Adsorbed layer on the honeycomb lattice, with V₁, V₃ and W

The infinite honeycomb lattice consists of the integer points (x, y) with x − y not divisible by 3, with metric R² = x² + xy + y². Each site has an occupation n = 0 or 1, and H = Σ V nᵢnⱼ + Σ W nᵢnⱼnₖ, counting each pair once, with couplings labelled by symmetry class. The particles model adatoms on the threefold hollows of a close-packed layer, ignoring any lower symmetry of the substrate. W acts on every image of the triangle (1,0), (2,0), (0,1) (3 per site).

class | R² | example | pairs per site
1 | 1 | (1,0) to (0,1) | 3/2
3 | 4 | (−1,0) to (1,0) | 3/2

Bound the least energy per site E₀ at each coverage θ from 0 to 1, for (V₁, V₃, W) = (−5, −3, 2), (12, −6, −1), (6, −4, −1), (5, 1, 1), (−3, 1, 1), (3, 3, −1), (−20, 5, 2), (3, −1, −1), (4, −1, −1) and (20, −7, −5).

With spatial averages θ = ⟨n⟩, P = ⟨nᵢnⱼ⟩ and T = ⟨nᵢnⱼnₖ⟩, the energy per site is E = (3/2)V₁P₁ + (3/2)V₃P₃ + 3WT. An inequality that holds in every state of a small cluster can be averaged over all the cluster's symmetry images. That makes it a linear constraint on these moments in any configuration, periodic or not. Below, a, b, c, … are the values on a cluster's sites, in order, and brackets give the classes of their pairs. Coexisting domains of two structures attain the chord between their points (θ, E). Kanamori's method proves a chord to be E₀ by writing E minus the chord as a sum of nonnegative terms.

For (−5, −3, 2), E = −(15/2)P₁ − (9/2)P₃ + 6T. A search of periodic cells suggests these structures, with moments (θ, P₁, P₃, T):
I: the empty lattice; (0, 0, 0, 0); E = 0
II: vacancies only at (0,1), (2,1), with periods (2,2), (−2,4) (8-site 2×2 cell); (3/4, 1/2, 3/4, 1/4); E = −45/8
III: the full lattice; (1, 1, 1, 1); E = −6

On the pair a (−1,0), b (1,0) [in class 3], L₁ = ⟨b(1−a)⟩ = θ − P₃ ≥ 0.
On the triangle a (1,0), b (2,0), c (0,1) [ab, ac in class 1; abc in T], L₂ = ⟨a(1−b)(1−c)⟩ = θ − 2P₁ + T ≥ 0.
On the centred triangle a (1,−1), b (1,0), c (2,0), d (0,1) [ab, bc, bd in class 1; abc, abd, bcd in T], L₃ = ⟨abcd + b(1−a)(1−c)(1−d)⟩ = θ − 3P₁ + 3T ≥ 0.
Chord I–II is exact, as E + (15/2)θ = (9/2)L₁ + (3/2)L₂ + (3/2)L₃ ≥ 0.
On (1,0), (0,1) [in class 1], L₄ = ⟨(1−a)(1−b)⟩ = 1 − 2θ + P₁ ≥ 0.
Chord II–III is exact, as E − (−(3/2)θ − 9/2) = (9/2)L₁ + 6L₂ + (9/2)L₄ ≥ 0.

So at chemical potential μ the ground state has θ = 3/4 for −15/2 < μ < −3/2. A linear program at fixed θ also bounds E₀, starting from the range that the one-site moment leaves each term alone (Fréchet's inequalities). The table gives its bound at the θ of II as larger clusters are admitted, and the gap there, relative to the 45/32 by which II beats a random arrangement with the same θ, which has E = −135/32.

θ | 3/4 | gap
each term alone (Fréchet) | −15/2 | 133%
plus L on ≤ 3 sites | −45/8 | 0
plus L on ≤ 4 sites | −45/8 | 0

For (12, −6, −1), E = 18P₁ − 9P₃ − 3T. The candidates are:
I: θ = 0, E = 0
IV: particles only at (0,1), (2,1), with periods (2,2), (−2,4) (8-site 2×2 cell); (1/4, 0, 1/4, 0); E = −9/4
V: particles only where x + y ≡ 0 mod 2 (4-site cell); (1/2, 1/6, 1/2, 0); E = −3/2
II: θ = 3/4, E = 3/2
III: θ = 1, E = 6

On the sites of L₂, ⟨ab(1−c) + ac(1−b)⟩ = 2P₁ − 2T, so L₅ = P₁ − T ≥ 0.
Chord I–IV is exact, as E + 9θ = 9L₁ + 3L₅ + 15P₁ ≥ 0.
On a (1,0), b (2,0), c (−1,1), d (0,1), e (0,2), add these lines, whose means follow the arrows:
  2b − (a + c + d) → −θ
  3de + ab + ad + cd → 6P₁
  −3be → −3P₃
  ac + ce − 2bd → 0, in a further class 2, with R² = 3
  −(acd + ade + cde) → −3T
Over 2⁵ states the least sum is −1, so L₆ = 1 − θ + 6P₁ − 3P₃ − 3T ≥ 0.
Chord IV–V is exact, as E − (3θ − 3) = 3L₆ + 6T ≥ 0.
On a (1,0), b (2,0), c (0,1), d (0,2), add:
  −2(a + c) → −4θ
  2(ab + ac + cd) → 6P₁
  −2bd → −2P₃
  −(abc + acd) → −2T
Over 2⁴ states the least sum is −2, so L₇ = 1 − 2θ + 3P₁ − P₃ − T ≥ 0.
Chord V–II is exact, as E − (12θ − 15/2) = (3/2)L₁ + (3/2)L₃ + (15/2)L₇ ≥ 0.
Chord II–III is exact, as E − (18θ − 12) = 6L₁ + 9L₄ + 3L₇ ≥ 0.
So θ = 1/4 for −9 < μ < 3, θ = 1/2 for 3 < μ < 12 and θ = 3/4 for 12 < μ < 18.

For (6, −4, −1), E = 9P₁ − 6P₃ − 3T. The candidates are:
I: θ = 0, E = 0
IV: θ = 1/4, E = −3/2
V: θ = 1/2, E = −3/2
III: θ = 1, E = 0

Chord I–IV is exact, as E + 6θ = 6L₁ + 3L₅ + 6P₁ ≥ 0.
Chord IV–V is exact, as E + 3/2 = (3/2)L₁ + (3/2)L₆ + (3/2)T ≥ 0.
Chord V–III is exact, as E − (3θ − 3) = 3L₁ + 3L₇ ≥ 0.
So θ = 1/4 for −6 < μ < 0 and θ = 1/2 for 0 < μ < 3.

For (5, 1, 1), E = (15/2)P₁ + (3/2)P₃ + 3T. The candidates are:
I: θ = 0, E = 0
VI: particles only where x − y ≡ 2 mod 3 (2-site cell); (1/2, 0, 0, 0); E = 0
VII: vacancies only at (1,0), (0,2), with periods (3,0), (0,3) (6-site √3×√3 cell); (2/3, 1/3, 1/3, 1/6); E = 7/2
VIII: vacancies only at (0,1), with periods (3,0), (0,3) (6-site √3×√3 cell); (5/6, 2/3, 2/3, 1/2); E = 15/2
III: θ = 1, E = 12

Chord I–VI is exact, as E = (15/2)P₁ + (3/2)P₃ + 3T ≥ 0.
On a (1,0), b (2,0), c (0,1), d (0,2) [ac in class 1; bd in 3; abc, acd in T], L₈ = ⟨abcd + a(1−b)(1−c)(1−d) + (1−a)(1−b)(1−d)⟩ = 1 − 2θ − P₁ + P₃ + 2T ≥ 0.
Chord VI–VII is exact, as E − (21θ − 21/2) = 9L₄ + (3/2)L₈ ≥ 0.
On the regular hexagon a (1,0), b (2,0), c (0,1), d (2,1), e (0,2), f (1,2), add:
  −(a + b + c + d + e + f) → −6θ
  −(ab + ac + bd + ce + df + ef) → −6P₁
  af + be + cd → 3P₃
  abc + abd + ace + bdf + cef + def → 6T
Over 2⁶ states the least sum is −4, so L₉ = 4 − 6θ − 6P₁ + 3P₃ + 6T ≥ 0.
Chord VII–VIII is exact, as E − (24θ − 25/2) = (21/2)L₄ + (1/2)L₉ ≥ 0.
On the sites of L₁, L₁₀ = ⟨(1−a)(1−b)⟩ = 1 − 2θ + P₃ ≥ 0.
Chord VIII–III is exact, as E − (27θ − 15) = 3L₂ + (27/2)L₄ + (3/2)L₁₀ ≥ 0.
So θ = 1/2 for 0 < μ < 21, θ = 2/3 for 21 < μ < 24 and θ = 5/6 for 24 < μ < 27.

For (−3, 1, 1), E = −(9/2)P₁ + (3/2)P₃ + 3T. The candidates are:
I: θ = 0, E = 0
IX: particles only where x − y ≡ 1, 2 mod 6 (4-site cell); (1/2, 1/3, 0, 1/6); E = −1
VIII: θ = 5/6, E = −1/2
III: θ = 1, E = 0

Chord I–IX is exact, as E + 2θ = (3/2)L₂ + (1/2)L₃ + (3/2)P₃ ≥ 0.
Chord IX–VIII is exact, as E − ((3/2)θ − 7/4) = (3/2)L₂ + (1/4)L₉ + (3/4)L₁₀ ≥ 0.
Chord VIII–III is exact, as E − (3θ − 3) = 3L₂ + (3/2)L₄ + (3/2)L₁₀ ≥ 0.
So θ = 1/2 for −2 < μ < 3/2 and θ = 5/6 for 3/2 < μ < 3. At θ = 1/2 the linear program's bound, with Fréchet's inequalities always kept, drops from −1 to −5/4 without L₂. No other single L matters there.

For (3, 3, −1), E = (9/2)P₁ + (9/2)P₃ − 3T. The candidates are:
I: θ = 0, E = 0
VI: θ = 1/2, E = 0
III: θ = 1, E = 6

Chord I–VI is exact, as E = 3L₅ + (3/2)P₁ + (9/2)P₃ ≥ 0.
Chord VI–III is exact, as E − (12θ − 6) = (3/2)L₄ + 3L₅ + (9/2)L₁₀ ≥ 0.
So θ = 1/2 for 0 < μ < 12. At θ = 1/2 the linear program's bound drops from 0 to −3/4 without L₅. No other single L matters there.

For (−20, 5, 2), E = −30P₁ + (15/2)P₃ + 6T. The candidates are:
I: θ = 0, E = 0
IX: θ = 1/2, E = −9
III: θ = 1, E = −33/2

On a (0,2), b (0,1), c (1,0), d (2,0) [ab, bc, cd in 1; da in 3], one of a = b, b = c, c = d, d ≠ a must fail. Their failure rates obey 3(2θ − 2P₁) + (1 − 2θ + 2P₃) ≥ 1, or L₁₁ = 2θ − 3P₁ + P₃ ≥ 0.
Chord I–IX is exact, as E + 18θ = 6L₂ + 6L₁₁ + (3/2)P₃ ≥ 0.
Chord IX–III is exact, as E − (−15θ − 3/2) = 6L₂ + (3/2)L₁₀ + 6L₁₁ ≥ 0.
So θ = 1/2 for −18 < μ < −15. At θ = 1/2 the linear program's bound drops from −9 to −37/4 without L₂ and −12 without L₁₁. No other single L matters there.

For (3, −1, −1), E = (9/2)P₁ − (3/2)P₃ − 3T. The candidates are:
I: θ = 0, E = 0
IV: θ = 1/4, E = −3/8
III: θ = 1, E = 0

Chord I–IV is exact, as E + (3/2)θ = (3/2)L₁ + 3L₅ + (3/2)P₁ ≥ 0.
Chord IV–III is exact, as E − ((1/2)θ − 1/2) = (3/2)L₅ + (1/2)L₆ ≥ 0.
So θ = 1/4 for −3/2 < μ < 1/2. At θ = 1/4 the linear program's bound drops from −3/8 to −3/4 without L₅. No other single L matters there.

For (4, −1, −1), E = 6P₁ − (3/2)P₃ − 3T. The candidates are:
I: θ = 0, E = 0
IV: θ = 1/4, E = −3/8
X: particles only at (0,−1), (5,0), (0,1), (2,1), (1,3), (1,5), with periods (3,3), (−3,6) (18-site 3×3 cell); (1/3, 0, 2/9, 0); E = −1/3
XI: particles only at (2,−2), (0,−1), (−2,0), (2,0), (4,0), (0,1), (5,1), (−2,2), (1,2), (3,2), (−1,3), (0,4), with periods (4,4), (−4,8) (32-site 4×4 cell); (3/8, 0, 3/16, 0); E = −9/32
XII: particles only at (1,−3), (2,−2), (0,−1), (−2,0), (2,0), (4,0), (8,0), (−6,1), (0,1), (5,1), (−2,2), (1,2), (3,2), (−1,3), (4,3), (−3,4), (0,4), (2,4), (1,6), (1,8), with periods (5,5), (−5,10) (50-site 5×5 cell); (2/5, 0, 4/25, 0); E = −6/25
XIII: particles only at (0,−7), (1,−6), (2,−5), (0,−4), (3,−4), (−2,−3), (1,−3), (4,−3), (−1,−2), (2,−2), (−3,−1), (0,−1), (4,−1), (7,−1), (−2,0), (2,0), (5,0), (−6,1), (−4,1), (0,1), (3,1), (6,1), (8,1), (−2,2), (1,2), (4,2), (−5,3), (−1,3), (2,3), (5,3), (−4,4), (0,4), (3,4), (−3,5), (1,5), (4,5), (−2,6), (2,6), (−1,7), (0,8), (2,9), (0,10), with periods (−6,12), (9,6) (96-site cell); (7/16, 0, 1/9, 0); E = −1/6
VI: θ = 1/2, E = 0
III: θ = 1, E = 3/2

Chord I–IV is exact, as E + (3/2)θ = (3/2)L₁ + 3L₅ + 3P₁ ≥ 0.
Chord IV–X is exact, as E − ((1/2)θ − 1/2) = (3/2)L₅ + (1/2)L₆ + (3/2)P₁ ≥ 0.
On a (2,−2), b (0,−1), c (1,−1), d (3,−1), e (1,0), f (2,0), g (−1,1), k (0,1), l (2,1), m (0,2), add:
  −6(c + f + k) − 12e → −30θ
  12(ce + ef + ek) + 9(ac + bc + df + fl + gk + km) → 90P₁
  −6(af + bk + cd + cg + fm + kl) → −36P₃
  6(ab + dl + gm) − 6(ad + bg + lm) → 0, in class 2
  −6(abc + dfl + gkm) − 8(cef + cek + efk) → −42T
Over 2¹⁰ states the least sum is −18, so L₁₂ = 3 − 5θ + 15P₁ − 6P₃ − 7T ≥ 0.
Chord X–XI is exact, as E − ((5/4)θ − 3/4) = (5/4)L₅ + (1/4)L₁₂ + P₁ ≥ 0.
On a cluster of 13 sites, optimized weights (not listed), checked on all 2¹³ states, give L₁₃ = 6 − 11θ + 30P₁ − 10P₃ − 15T ≥ 0.
Chord XI–XII is exact, as E − ((33/20)θ − 9/10) = (3/4)L₅ + (3/20)L₁₃ + (3/4)P₁ ≥ 0.
Chord XII–XIII is not proved: E − ((88/45)θ − 839/810) = (149/162)L₅ + (55/162)L₇ + (47/405)L₁₃ + (47/81)P₁ ≥ 0 falls 11/810 short.
Chord XIII–VI is not proved: E − ((8/3)θ − 73/54) = (71/54)L₅ + (61/54)L₇ + (1/27)L₁₃ + (5/27)P₁ ≥ 0 falls 1/54 short, at moments (4/9, 0, 1/9, 0) for which no structure was found.
Chord VI–III is exact, as E − (3θ − 3/2) = (3/2)L₅ + (3/2)L₇ ≥ 0.
So θ = 1/4 for −3/2 < μ < 1/2, θ = 1/3 for 1/2 < μ < 5/4 and θ = 3/8 for 5/4 < μ < 33/20. This leaves out the structures next to an unproved chord. At θ = 7/16 the linear program's bound drops from −57/320 to −19/80 without L₅ and −3/16 without L₁₃. No other single L matters there.

For (20, −7, −5), E = 30P₁ − (21/2)P₃ − 15T. The candidates are:
I: θ = 0, E = 0
IV: θ = 1/4, E = −21/8
X: θ = 1/3, E = −7/3
XI: θ = 3/8, E = −63/32
III: θ = 1, E = 9/2

Chord I–IV is exact, as E + (21/2)θ = (21/2)L₁ + 15L₅ + 15P₁ ≥ 0.
Chord IV–X is exact, as E − ((7/2)θ − 7/2) = (9/2)L₅ + (7/2)L₆ + (9/2)P₁ ≥ 0.
Chord X–XI is exact, as E − ((35/4)θ − 21/4) = (11/4)L₅ + (7/4)L₁₂ + P₁ ≥ 0.
Chord XI–III is exact, as E − ((207/20)θ − 117/20) = (3/4)L₅ + (3/4)L₁₂ + (3/5)L₁₃ ≥ 0.
So θ = 1/4 for −21/2 < μ < 7/2, θ = 1/3 for 7/2 < μ < 35/4 and θ = 3/8 for 35/4 < μ < 207/20. At θ = 1/3 the linear program's bound drops from −7/3 to −73/30 without L₅. No other single L matters there.

The searches whose results were kept took 2 s.